The Hartree–Fock weight in NiF, from energy moments

NiF has a bond of 1.76 Å, with z pointing from Ni to F. Ĥ is the Coulomb Hamiltonian of 5 electrons (32 more are frozen) in 11 orbitals: 4π³ 9σ² of Hartree–Fock (ROHF) in def2-TZVP, and the 8 virtual combinations with the largest summed exchange integrals with them. Its rounded integrals define a finite-basis problem, not the continuum one. Energies are in mEh, with totals counted from E(ROHF) = −1606.289 Eh. The spin-averaged Fock levels are 4π −436/−71, 9σ −411 (73% on Ni), 10σ 3227, 5π 3272/3504, 11σ 5930, 6π 6001/6075 and 2δ 6091/6092. Percentages are uncertified weights of orbitals on atoms and, below, of vectors in excitations i → a of the ROHF determinant (only the largest are listed).

ψ is the lowest of 1365 ²B₁ states (in C₂v), with energy E₀. Bound w = |⟨Φ|ψ⟩|², for the ROHF determinant Φ, from its Lanczos coefficients a_k (diagonal) and b_k, which encode its energy moments, and a sharp floor under the second level. Bounds are rounded outwards. Widths are taken from the printed bounds; other table entries, intermediate steps and diagnostics use unrounded values.

As exceptions, (V/D)², the share of the variance and the share of the slack come from the printed numbers.

The second ²B₁ level (91% 9σ → 10σ), rounded down, is β = 2913. A verified Cholesky factorization of Ĥ − β plus a rank-one term proves that only ψ lies below it (this step needs the whole matrix, and is not timed below). So w is Φ's whole weight below 2913. These are the heaviest excitations in ψ, each with the norm V and mean energy D of its part of ĤΦ, and the first-order weight (V/D)² (all uncertified):
excitation | coupling V | energy D | (V/D)² | weight in ψ
4π 9σ → 10σ 5π | 340 | 6759 | 0.0025 | 0.0022
4π² → 5π² | 248 | 6697 | 0.0014 | 0.0012
9σ² → 10σ² | 165 | 6248 | 0.00070 | 0.00057
4π 9σ → 11σ 6π | 229 | 11884 | 0.00037 | 0.00035
4π 9σ → 6π 2δ | 200 | 11981 | 0.00028 | 0.00026

Their V² make up 81% of the variance, b₁² = 606.29². With a₁ = 0, Cantelli's inequality gives w ≥ 2913²/(2913² + 606.29²) ≈ 0.958. Next, a₂ = 9417.36, so the Ritz values are 4708.68 ∓ √(4708.68² + 606.29²) = −38.87 and 9456.23. As E₀ is below the first, averaging (Ĥ − 9456.23)² in Φ gives w ≤ (606.29² + 9456.23²)/9495.10² ≈ 0.9960 (Gauss). For the other side, the pivots of the Lanczos matrix minus β start from d₁ = −2913, with d₂ = 9417.36 − 2913 + 606.29²/2913 = 6630.5. Closing the chain with a* = β + b₂²/d₂ = 2913 + 2636.68²/6630.5 = 3961.5 makes β an eigenvalue, with the levels −47.5, 2913 and 10513.4 (Gauss–Radau) and the lowest eigenvector (1, −0.0784, 0.0516). No spectrum with these moments has less weight below β (Chebyshev–Markov–Stieltjes), so w ≥ 1/(1 + 0.0784² + 0.0516²) ≈ 0.9912.

Repeating this for 6 steps (6 ms to find a_k and b_k), the lowest levels also enclose E₀ (Lehmann, Ritz). The last column uses the uncertified w = 0.994862:
k | a_k | b_k | d_k | a* | E₀ ≥ | E₀ ≤ | w ≥ | w ≤ | width/(1 − w)
1 | 0 | 606 | −2913 | 2787 | −126.2 | 0 | 0.958 | 1 | 8.2
2 | 9417 | 2637 | 6631 | 3961 | −47.6 | −38.8 | 0.9912 | 0.9960 | 0.93
3 | 10200 | 2334 | 6238 | 3787 | −42.40 | −41.86 | 0.99454 | 0.99495 | 0.080
4 | 19801 | 6627 | 16015 | 5655 | −42.014 | −41.953 | 0.994846 | 0.994899 | 0.010
5 | 9366 | 6101 | 3710 | 12945 | −42.002 | −41.982 | 0.994857 | 0.994879 | 0.0043
6 | 15948 | 3524 | 3003 | 7047 | −41.9987 | −41.9959 | 0.9948603 | 0.9948641 | 0.00074

At k = 3, 79% of the slack is in the lower bound, whose spectrum puts 0.00082 at 2913. The true second level has 2.2×10⁻⁵, and the heaviest excited levels have 0.0036 at 7106 (55% 4π 9σ → 10σ 5π), 0.00016 at 7148 (67% 4π 9σ → 10σ 5π) and 0.00048 at 12288 (34% 4π 9σ → 6π 2δ), uncertified. Lowering β to 1436 or 549 would leave w ≥ 0.9937 or 0.9892. Knowing E₀ = −42.00 would give Eckart's w ≥ 2913/2955.00 ≈ 0.985, and Gordon's w ≤ 1/(1 + (42.00/606.29)²) ≈ 0.996, and then [0.99421, 0.99489] at k = 2, [0.994839, 0.994874] at k = 3 and [0.9948597, 0.9948636] at k = 4.

Varying Ni–F, with new orbitals each time:
Ni–F | b₁ | a₂ | b₂ | β | w ≥ (Cantelli) | w at k = 2 | w later | heaviest excitation
1.50 Å | 637 | 9067 | 2672 | 2543 | 0.941 | [0.9880, 0.9952] | [0.99323, 0.99389] at k = 3 | 0.27% 4π 9σ → 10σ 5π
1.76 Å | 606 | 9417 | 2637 | 2913 | 0.958 | [0.9912, 0.9960] | [0.9912, 0.9960] at k = 2 | 0.22% 4π 9σ → 10σ 5π
1.90 Å | 489 | 9421 | 2761 | 2756 | 0.969 | [0.9936, 0.9974] | [0.9936, 0.9974] at k = 2 | 0.14% 4π 9σ → 5π 10σ
2.10 Å | 507 | 8410 | 3243 | 2099 | 0.944 | [0.986, 0.997] | [0.9934, 0.9946] at k = 3 | 0.23% 4π 9σ → 10σ 5π